Choosing N-representability conditions beyond P, Q and G: 6 electrons in 6 orbitals of the singlet [CH]CCO with its C1–C2 bond stretched to 1.90 Å

The singlet C₃H₆O (SMILES [CH]CCO, with its heavy atoms numbered from the left), with its C1–C2 bond stretched from 1.45 to 1.90 Å. Bond lengths in Å: C1–H5 1.10. We keep 6 electrons in 6 atom-centred combinations of RHF/6-31G orbitals, and freeze the other 26. They are 1 = sp(C1→H5), 2 = s(H5), 3 = sp(C1), 4 = sp(C1→C2), 5 = sp(C2→C1), 6 = p(C1).

H = Σ h_pq E_pq + ½ Σ (pq|rs)(E_pq E_rs − δ_qr E_ps), where E_pq = a_p†a_q + b_p†b_q, and a and b annihilate up and down electrons. Our bounds are for this finite model, defined by these rounded integrals, with h_pq = h_qp, (pq|rs) = (qp|rs) = (rs|pq) and all others zero. Repulsion integrals under 6 were replaced by their mean field. All energies are in millihartree.
h11 = −2942, h22 = −2153, h33 = −2725, h44 = −2805, h55 = −1944, h66 = −2689, h12 = −392, h13 = −134, h14 = −76, h15 = −48, h16 = −3, h23 = −107, h24 = −49, h25 = −28, h26 = 2, h34 = −123, h35 = −76, h45 = −205, h46 = 10, h56 = −10
(11|11) = 806, (11|22) = 491, (11|33) = 537, (11|44) = 618, (11|55) = 304, (11|66) = 609, (22|22) = 819, (22|33) = 321, (22|44) = 365, (22|55) = 225, (22|66) = 370, (33|33) = 650, (33|44) = 531, (33|55) = 278, (33|66) = 544, (44|44) = 692, (44|55) = 385, (44|66) = 567, (55|55) = 706, (55|66) = 306, (66|66) = 608
(12|12) = 13, (13|13) = 42, (14|14) = 65, (16|16) = 67, (23|23) = 10, (24|24) = 6, (34|34) = 59, (36|36) = 80, (45|45) = 10, (46|46) = 46
(11|13) = 44, (11|14) = 18, (11|15) = 7, (11|34) = −16, (11|35) = 11, (11|45) = −14, (22|12) = 24, (22|13) = 33, (22|14) = 12, (22|15) = 6, (22|23) = −47, (22|24) = −20, (22|34) = −22, (33|12) = −21, (33|13) = −10, (33|14) = −49, (33|15) = 7, (33|23) = 34, (33|24) = 15, (33|35) = 15, (33|45) = −12, (44|12) = −15, (44|13) = −6, (44|14) = 29, (44|23) = 19, (44|24) = 17, (44|34) = 49, (55|13) = −17, (55|14) = 25, (55|15) = −9, (55|23) = 7, (55|24) = 12, (55|34) = 40, (55|35) = −20, (66|12) = −10, (66|13) = 21, (66|23) = 15, (66|24) = 11, (66|34) = 17, (66|35) = 8, (66|45) = −9
(12|13) = 7, (12|34) = −8, (13|14) = −9, (13|23) = −10, (13|24) = −7, (13|34) = −35, (14|23) = −8, (14|34) = 11, (16|36) = 40, (16|46) = 21, (23|34) = 9, (24|34) = 9, (26|36) = 6, (34|45) = 6, (36|46) = 27

How cheaply can we bound the energy E of the lowest singlet to within 0.5? The variational 2-RDM (two-electron reduced density matrix) lower bound, or bootstrap, is a semidefinite program. Its unknowns are the one- and two-body moments (expectation values), and it minimizes ⟨H⟩ under conditions that the true state meets. The moments that it finds, the minimizer, need not be those of any state. They can be taken real, and averaged over spin rotations. We start with the sum rules ⟨N⟩ = 6, ⟨E_pq N⟩ = 6⟨E_pq⟩ and ⟨S²⟩ = 0, and with ⟨O†O⟩ ≥ 0 for every O that removes two electrons (the P condition), adds two (Q) or moves one (G). At each step we try further conditions, going on to larger ones, up to a limit, if none gains much. We shortlist them by their results, and from that list keep the cheapest that meets the target, or else the cheapest that gains at least three quarters as much as the best.

For orbital 1, say, α1 = a1†a1, β1 = b1†b1, α1′ = 1 − α1, n1 = E11, m1 = 2 − n1, q1 = n1 − 1, S1 is its spin, and z1, s1 and d1 project on zero, single and double occupation. A configuration lists the number of electrons in each orbital. The upper bound comes from a trial state, here the lowest singlet eigenvector, at −10141.96. Its main configurations, with their weights rounded down, are 112110 36.9%, 202110 16.5%, 112200 10.0%, 022110 9.4%, 112020 9.2%, 202020 4.9%. Numbers are computed in floating point unless they are called proved. Proved bounds are rounded outwards. Unproved energies and gains can be off by 1 in their last digit, as we round them so that they add up. Working uses the printed numbers, an expectation value given without working uses the unrounded moments, and a 0 may be a small number rounded.

Step 1. P, Q and G give −10152.55, which leaves a gap of 10.59. We show a few of the moments, rounded, in units of 10⁻⁴. We mostly pick ones that differ a lot from the trial state's, or that a test below depends on.
moment | meaning | trial state | minimizer
m3 | holes in sp(C1) | 652 | 953
n6 | electrons in p(C1) | 617 | 963
m3n6 | holes in sp(C1) times electrons in p(C1) | 1170 | 1736
S1·S2 | spin correlation of sp(C1→H5) and s(H5) | −4360 | −4515
E41 | an electron from sp(C1→H5) to sp(C1→C2) | 419 | 440
E13E43 | electrons from sp(C1) to sp(C1→H5) and from sp(C1) to sp(C1→C2) | 193 | 573
E23E43 | electrons from sp(C1) to s(H5) and from sp(C1) to sp(C1→C2) | −174 | −529
Against the trial state, the minimizer changes the terms of H that move no electrons by −5.0. Among the others, it saves most on moving two electrons from sp(C1) to sp(C1→H5) and sp(C1→C2) (−2.7), then an electron from sp(C1→H5) to sp(C1→C2) (−2.6), then two electrons from sp(C1→H5) and sp(C1→C2) to p(C1) (−1.4).

Erdahl's T1 condition is ⟨O†O + OO†⟩ ≥ 0 for any sum O of products of three annihilators. The three-body terms cancel. T2 is like T1, but for products of a creator followed by two annihilators. The negative eigenvalues of the whole T1 matrix, over spin orbitals, add up to −2679 in those units, with most weight on products of the orbitals 336 (7%), 366 (6%), 345 (5%) and 245 (5%). Those of T2 add up to −13141, led by 3†12 (3%), 6†12 (3%), 3†45 (3%) and 6†45 (2%).

To find the numbered tests, we scan thousands of simple inequalities at the minimizer, and pick a few that it breaks, favouring short ones with a large estimated gain. For contrast, we sometimes add one that it meets.

(1) This tests the amplitude for moving two electrons from sp(C1) to sp(C1→H5) and sp(C1→C2) with the T2 operators u = b3†a1a2, v = b4†a2a3 and w = b1†a1a3, writing (u,v) for ⟨u†v + vu†⟩.
(u,u) = ⟨α1α2β3′ + α1′α2′β3⟩ = ⟨¼ − ¼ q1 − ¼ q2 + ¼ q1q2 + ¼ q1m3 + ¼ q2m3 + ⅓ S1·S2 + ⅓ S1·S3 + ⅓ S2·S3⟩ = 0
(v,v) = ⟨α2α3β4′ + α2′α3′β4⟩ = ⟨¼ + ¼ q2 − ¼ q4 − ¼ q2m3 − ¼ q2q4 + ¼ m3q4 + ⅓ S2·S3 + ⅓ S2·S4 + ⅓ S3·S4⟩ = 2104
(w,w) = ⟨α1β1′α3 + α1′β1α3′⟩ = ⟨½ s1 + ⅔ S1·S3⟩ = 3002
(u,v) = ⟨a1†b4†b3a3⟩ = ⟨½ E13E43⟩ = 287
(u,w) = ⟨−a2†b1†b3a3⟩ = ⟨−½ E13E23⟩ = −175
(v,w) = ⟨−a1†b4†b1a2⟩ = ⟨−⅙ E42 − ⅙ E42q1 − ⅓ E12E41⟩ = −59
For O = 16u − 2v + w, (O,O) = 256(0) + 4(2104) + 3002 − 64(287) + 32(−175) − 4(−59) = −12314, which is impossible. The trial state gives 6591. Mixing in 12314/18905 ≈ 65% of the trial state would repair it, so alone it can close at most that much of the gap.

(2) X = q1 + q2, the electrons in sp(C1→H5) and s(H5) less 2, takes integer values, so X² ≥ X.
⟨X⟩ = ⟨q1 + q2⟩ = 1136 + (−1117) = 19
⟨X²⟩ = ⟨2 − s1 − s2 + 2 q1q2⟩ = 20000 − 6017 − 6057 + 2(−3935) = 56
⟨½X(X − 1)⟩ = ½(56) − ½(19) = 18.5, so it holds. The trial state gives 35.

(3) This tests the amplitude for moving two electrons from sp(C1) to s(H5) and sp(C1→C2) with the T1 operators u = a1a2b4, v = a1a3b3 and w = a1a6b6.
(u,u) = ⟨α1α2β4 + α1′α2′β4′⟩ = ⟨¼ + ¼ q1q2 + ¼ q1q4 + ¼ q2q4 + ⅓ S1·S2 − ⅓ S1·S4 − ⅓ S2·S4⟩ = 2500 + ¼(−3935) + ¼(−311) + ¼(302) + ⅓(−4515) − ⅓(164) − ⅓(−163) ≈ 8.7
(v,v) = ⟨α1α3β3 + α1′α3′β3′⟩ = ⟨½ + ½ q1 − ½ m3 + z3 − ½ q1m3⟩ = 5000 + ½(1136) − ½(953) + 416 − ½(80) = 5467.5
(w,w) = ⟨α1α6β6 + α1′α6′β6′⟩ = ⟨½ − ½ q1 − ½ n6 + d6 + ½ q1n6⟩ = 5000 − ½(1136) − ½(963) + 433 + ½(41) = 4404
(u,v) = ⟨a2†b4†b3a3⟩ = ⟨½ E23E43⟩ = ½(−529) = −264.5
(u,w) = ⟨a6†b6†b4a2⟩ = ⟨½ E62E64⟩ = ½(−337) = −168.5
(v,w) = ⟨a6†b6†b3a3⟩ = ⟨½ E63²⟩ = ½(−3430) = −1715
For O = 18u + v + w, (O,O) = 324(8.7) + 5467.5 + 4404 + 36(−264.5) + 36(−168.5) + 2(−1715) ≈ −6328, which is impossible. The trial state gives 8361. So alone it can close at most 6328/14689 ≈ 43% of the gap.

Braces limit O to some orbitals. Three sets in braces give the orbitals for each of O's three factors. Doublet or quartet limits O to that spin. We can ask that a few orbitals have a positive reduced density matrix, with only the electron numbers and spins that the other orbitals can complete. Its higher moments are new unknowns, shared with any other condition on those orbitals.
A condition's cost is its number of Lagrange multipliers: one for an equation or inequality, and r(r + 1)/2 for each spin block with r rows, which makes 2034 for P, Q and G. Its least eigenvalue is that of its matrix at the current minimizer, in the moments' units, with a row for each distinct product of operators. Its gain is the rise in the bound when we add it and solve again. A density matrix has a row for each allowed state. Higher moments are chosen to make the least eigenvalue as large as possible, even where kept conditions share them.
To search for good orbitals for a type of condition, we estimate the gains of many choices, solve with up to three of the most promising, and list the best. Other candidates may just take the orbitals of a numbered test. In all we solve with 23 conditions, and list 11.
condition | cost | least eigenvalue | gain
(3) alone | 1 | – | 0.24
(1) alone | 1 | – | 0.40
density matrix of {1,2} | 15 | −0.45 | 0.00
doublet T2 on {1,2}†{4,5}{4,5} | 36 | −34 | 0.46
T2 on {1,2} | 39 | −1.8 | 0.00
quartet T2 on {1,2,4} | 45 | −17 | 0.30
T1 on {1}{2,3,6}{3,4,6} | 126 | −42 | 0.67
T2 on {1,2,3}†{5}{3,4,5} | 141 | −38 | 0.64
T1 on {1,2,3,5} | 220 | −53 | 1.01
density matrices of {1,2,4}, {1,2,5} and {1,4,5} | 315 | −2.4 | 1.47
quartet T2 on {1,3,5}†{1,3,4,5}{2,3,4,5} | 465 | −79 | 3.30
We keep quartet T2 on {1,3,5}†{1,3,4,5}{2,3,4,5}, and the gap falls to 7.29.

Step 2.
moment | meaning | trial state | minimizer
n6 | electrons in p(C1) | 617 | 881
S1·S2 | spin correlation of sp(C1→H5) and s(H5) | −4360 | −4441
S5·S6 | spin correlation of sp(C2→C1) and p(C1) | 0 | −71
E43 | an electron from sp(C1) to sp(C1→C2) | 381 | 421
E43q1 | an electron from sp(C1) to sp(C1→C2), times excess electrons in sp(C1→H5) | 39 | 88

The negative eigenvalues of T1 add up to −1750, led by 366 (7%), 123 (7%), 345 (6%) and 346 (5%). Those of T2 add up to −8183, led by 6†12 (3%), 3†36 (3%), 6†45 (3%) and 4†12 (2%).

(4) This tests the amplitude for moving an electron from sp(C1) to sp(C1→C2) with the T1 operators u = a1a2b3, v = a1a2b4 and w = a2b3a4.
(u,u) = ⟨α1α2β3 + α1′α2′β3′⟩ = ⟨¼ + ¼ q1 + ¼ q2 + ¼ q1q2 − ¼ q1m3 − ¼ q2m3 + ⅓ S1·S2 − ⅓ S1·S3 − ⅓ S2·S3⟩ = 6
(v,v) = ⟨α1α2β4 + α1′α2′β4′⟩ = ⟨¼ + ¼ q1q2 + ¼ q1q4 + ¼ q2q4 + ⅓ S1·S2 − ⅓ S1·S4 − ⅓ S2·S4⟩ = 25
(w,w) = ⟨α2β3α4 + α2′β3′α4′⟩ = ⟨¼ + ¼ q2 + ¼ q4 − ¼ q2m3 + ¼ q2q4 − ¼ m3q4 − ⅓ S2·S3 + ⅓ S2·S4 − ⅓ S3·S4⟩ = 2241
(u,v) = ⟨−b4†b3 + b4†b3α1 + b4†b3α2⟩ = ⟨⅙ E43 + ⅓ E43q1 + ⅓ E43q2 + ⅙ E13E41 + ⅙ E23E42⟩ = 33
(u,w) = ⟨a4†a1α2 − a4†a1β3′⟩ = ⟨⅙ E41 + ⅙ E41q2 − ⅓ E41m3 − ⅙ E21E42 + ⅙ E43E31⟩ = 182
(v,w) = ⟨a1†b4†b3a4⟩ = ⟨⅙ E13 + ⅙ E13q4 + ⅓ E43E14⟩ = 1
For O = 12u − 7v − w, (O,O) = 144(6) + 49(25) + 2241 − 168(33) − 24(182) + 14(1) = −5568, which is impossible. The trial state gives 2254.

(5) The spin of sp(C1) can't pair fully with sp(C1→C2) and p(C1) at once. They have spin j ≤ 1, and its product with a spin ½ is at least −(j + 1)/2. So S3·(S4 + S6) ≥ −s3.
⟨s3 + S3·S4 + S3·S6⟩ = 71 + (−5) + (−44) = 22, so it holds. The trial state gives 39.

T2′ extends T2 by letting each of its two squares add its own single annihilators, on any of the same orbitals, to O.
We solve with 23 conditions, and list 10.
condition | cost | least eigenvalue | gain
(5) alone | 1 | – | 0.00
T1 on {2}{1,3}{3,4} | 34 | −46 | 0.31
T2 on {3,4,5}†{1}{2,5} | 99 | −23 | 0.16
quartet T2 on {1,2,3,4} | 300 | −46 | 0.98
density matrices of {1,2,4}, {1,2,5} and {1,4,5} | 315 | −2.5 | 1.08
T2 on {1,2,4} | 423 | −20 | 0.30
doublet T2 on {1,2,3,4,5,6}†{5}{3,4,5} | 465 | −36 | 0.35
T2′ on {3,4,5} | 606 | −64 | 0.32
T1 on {1,2,3,4,5} | 875 | −64 | 2.26
T2 on {2,3,4,6}†{1,2}{2,5,6} | 1200 | −45 | 0.79
We keep T1 on {1,2,3,4,5}, and the gap falls to 5.03.

Step 3.
moment | meaning | trial state | minimizer
n6 | electrons in p(C1) | 617 | 828
S2·S4 | spin correlation of s(H5) and sp(C1→C2) | −137 | −214
S5·S6 | spin correlation of sp(C2→C1) and p(C1) | 0 | −46
E41 | an electron from sp(C1→H5) to sp(C1→C2) | 419 | 447
E61E63 | electrons from sp(C1→H5) to p(C1) and from sp(C1) to p(C1) | −201 | −383

The negative eigenvalues of T1 add up to −1168, led by 345 (10%), 126 (7%), 366 (7%) and 356 (5%). Those of T2 add up to −5651, led by 6†45 (3%), 3†36 (3%), 6†12 (2%) and 6†36 (2%).

Three-positivity is ⟨O†O⟩ ≥ 0 for every O with terms of degree one and three, with the three-body moments as new unknowns.
We solve with 24 conditions, and list 9.
condition | cost | least eigenvalue | gain
quartet T2 on {1,2,3,4} | 300 | −19 | 0.43
T2 on {2,3,4}†{1,3}{2,4} | 378 | −13 | 0.25
T2 on {4,5,6} | 423 | −23 | 0.05
three-positivity on {3,4,5} | 1094 | −51 | 0.39
doublet T2 on {3,4,6}†{1,2,3,6}{1,2,3,6} | 1176 | −34 | 0.15
T2 on {1,2,3,4} | 2380 | −34 | 0.68
all of T1 | 2695 | −73 | 1.76
T2′ on {1,2,3,4} | 2928 | −64 | 1.62
T2 on {1,2,3,4,6}†{1,3,6}{2,3,6} | 2950 | −53 | 0.52
We keep all of T1, and the gap falls to 3.27.

Step 4.
moment | meaning | trial state | minimizer
S1·S4 | spin correlation of sp(C1→H5) and sp(C1→C2) | 123 | 186
S1·S5 | spin correlation of sp(C1→H5) and sp(C2→C1) | −138 | −202
S2·S4 | spin correlation of s(H5) and sp(C1→C2) | −137 | −202
E13 | an electron from sp(C1) to sp(C1→H5) | 110 | 136
E41 | an electron from sp(C1→H5) to sp(C1→C2) | 419 | 445
Against the trial state, the minimizer changes the terms of H that move no electrons by −2.6. Among the others, it saves most on moving an electron from sp(C1) to sp(C1→H5) (−1.0), then an electron from sp(C1→H5) to sp(C1→C2) (−1.0), then two electrons from sp(C1→H5) and sp(C1) to p(C1) (−0.9).

The negative eigenvalues of T2 add up to −1097, led by 2†12 (3%), 4†45 (3%), 5†45 (3%) and 4†12 (3%).

We solve with 8 conditions, and list 4.
condition | cost | least eigenvalue | gain
quartet T2 on {1,2,3,4} | 300 | −9.5 | 0.20
three-positivity on {3,4,5} | 1094 | −26 | 0.18
T2′ on {1,2,3,4} | 2928 | −33 | 0.94
doublet T2 on {1,2,3,4,5}†{1,2,4,5}{1,2,4,5} | 3240 | −15 | 0.39
We keep T2′ on {1,2,3,4}, and the gap falls to 2.33.

Step 5.
moment | meaning | trial state | minimizer
n6 | electrons in p(C1) | 617 | 735
S1·S5 | spin correlation of sp(C1→H5) and sp(C2→C1) | −138 | −187
S2·S5 | spin correlation of s(H5) and sp(C2→C1) | 112 | 153
E13 | an electron from sp(C1) to sp(C1→H5) | 110 | 134
E41 | an electron from sp(C1→H5) to sp(C1→C2) | 419 | 436

The negative eigenvalues of T2 add up to −950, led by 4†45 (5%), 5†45 (5%), 4†55 (4%) and 1†45 (4%).

The stability condition is ⟨[O†, [H, O]]⟩ ≥ 0 for every combination O of the E_pq, which keeps N and S and so can't lower the energy.
We solve with 16 conditions, and list 7.
condition | cost | least eigenvalue | gain
quartet T2 on {1,2,4,5} | 300 | −7.5 | 0.06
stability condition | 666 | – | 0.00
T2 on {1,2,4,5} | 2380 | −11 | 0.10
T2′ on {1,3,4,5} | 2928 | −44 | 0.32
doublet T2 on {1,2,3,4,5}†{1,3,4,5}{1,3,4,5} | 3240 | −38 | 0.18
T2 on {1,2,4,5}†{1,2,3,4,5}{1,2,3,4,5} | 5870 | −15 | 0.30
doublet T2 on {1,2,3,4,5} | 7875 | −46 | 0.94
We keep doublet T2 on {1,2,3,4,5}, and the gap falls to 1.39.

Step 6.
moment | meaning | trial state | minimizer
m3 | holes in sp(C1) | 652 | 749
n6 | electrons in p(C1) | 617 | 725
m3n6 | holes in sp(C1) times electrons in p(C1) | 1170 | 1328
E43 | an electron from sp(C1) to sp(C1→C2) | 381 | 408
E63² | a pair from sp(C1) to p(C1) | −3340 | −3450

The negative eigenvalues of T2 add up to −198, led by 6†36 (5%), 3†12 (4%), 4†45 (3%) and 5†45 (3%).

We solve with 10 conditions, and list 6.
condition | cost | least eigenvalue | gain
three-positivity on {1,2,3} | 1094 | −0.22 | 0.00
T2 on {1,2,3,4} | 2380 | 1.6 | 0.00
T2 on {3,4,5,6}†{1,3,4,5,6}{1,3,4,5,6} | 5870 | −0.99 | 0.00
T2 on {1,2,3,4,5} | 9150 | −2.8 | 0.08
T2′ on {1,2,3,4,5} | 10455 | −14 | 0.67
T2 on {1,3,4,5,6}†{1,3,5,6}{1,2,3,4,5,6} | 15365 | −11 | 0.17
We keep T2′ on {1,2,3,4,5}, and the gap falls to 0.72.

Step 7.
moment | meaning | trial state | minimizer
m3 | holes in sp(C1) | 652 | 704
n6 | electrons in p(C1) | 617 | 668
m3n6 | holes in sp(C1) times electrons in p(C1) | 1170 | 1259
E43 | an electron from sp(C1) to sp(C1→C2) | 381 | 399
E63² | a pair from sp(C1) to p(C1) | −3340 | −3390
Against the trial state, the minimizer changes the terms of H that move no electrons by +0.13. Among the others, it saves most on moving an electron from sp(C1) to sp(C1→C2) (−0.40), then a pair from sp(C1) to p(C1) (−0.40), then an electron from sp(C1) to sp(C1→H5) (−0.30).

The negative eigenvalues of T2 add up to −145, led by 6†36 (6%), 6†56 (5%), 6†46 (5%) and 6†66 (4%).

We solve with 9 conditions, and list 6.
condition | cost | least eigenvalue | gain
stability condition | 666 | – | 0.00
T2 on {3,4,5,6} | 2380 | −1.2 | 0.00
quartet T2 | 4095 | −3.4 | 0.03
doublet T2 on {3,4,5,6}†{1,3,4,5,6}{1,3,4,5,6} | 5050 | −2.4 | 0.01
T2 on {1,3,4,5,6}†{1,3,5,6}{1,2,3,4,5,6} | 15365 | −7.7 | 0.07
doublet T2 | 23436 | −13 | 0.63
We keep doublet T2, and the gap falls to 0.09.

These seven additions cost 48729, and meet the target. Leaving out each addition in turn would lose 0.00, 0.00, 0.00, 0.00, 0.00, 0.00 and 0.63. So T2′ on {1,2,3,4,5}, the costliest that the target can spare, could now be dropped, which would save 10455 and leave a gap of 0.09. For comparison, P, Q and G would leave 3.47 with all of T1 at a cost of 2695, or 0.09 with all of T2′ at a cost of 30201.

For the conditions that we kept, the Lagrange multipliers write H as a constant plus terms with nonnegative expectation values (a sum-of-squares certificate, too long to print). Rounding them and the trial state, checking in exact arithmetic and rounding the result outwards proves −10142.05 ≤ E ≤ −10141.95.
Evaluating the certificate in the trial state shows where the remaining gap is, rounded so as to add up: 0.01 in Q, 0.02 in G and 0.06 in doublet T2. The other conditions have under 0.01 each.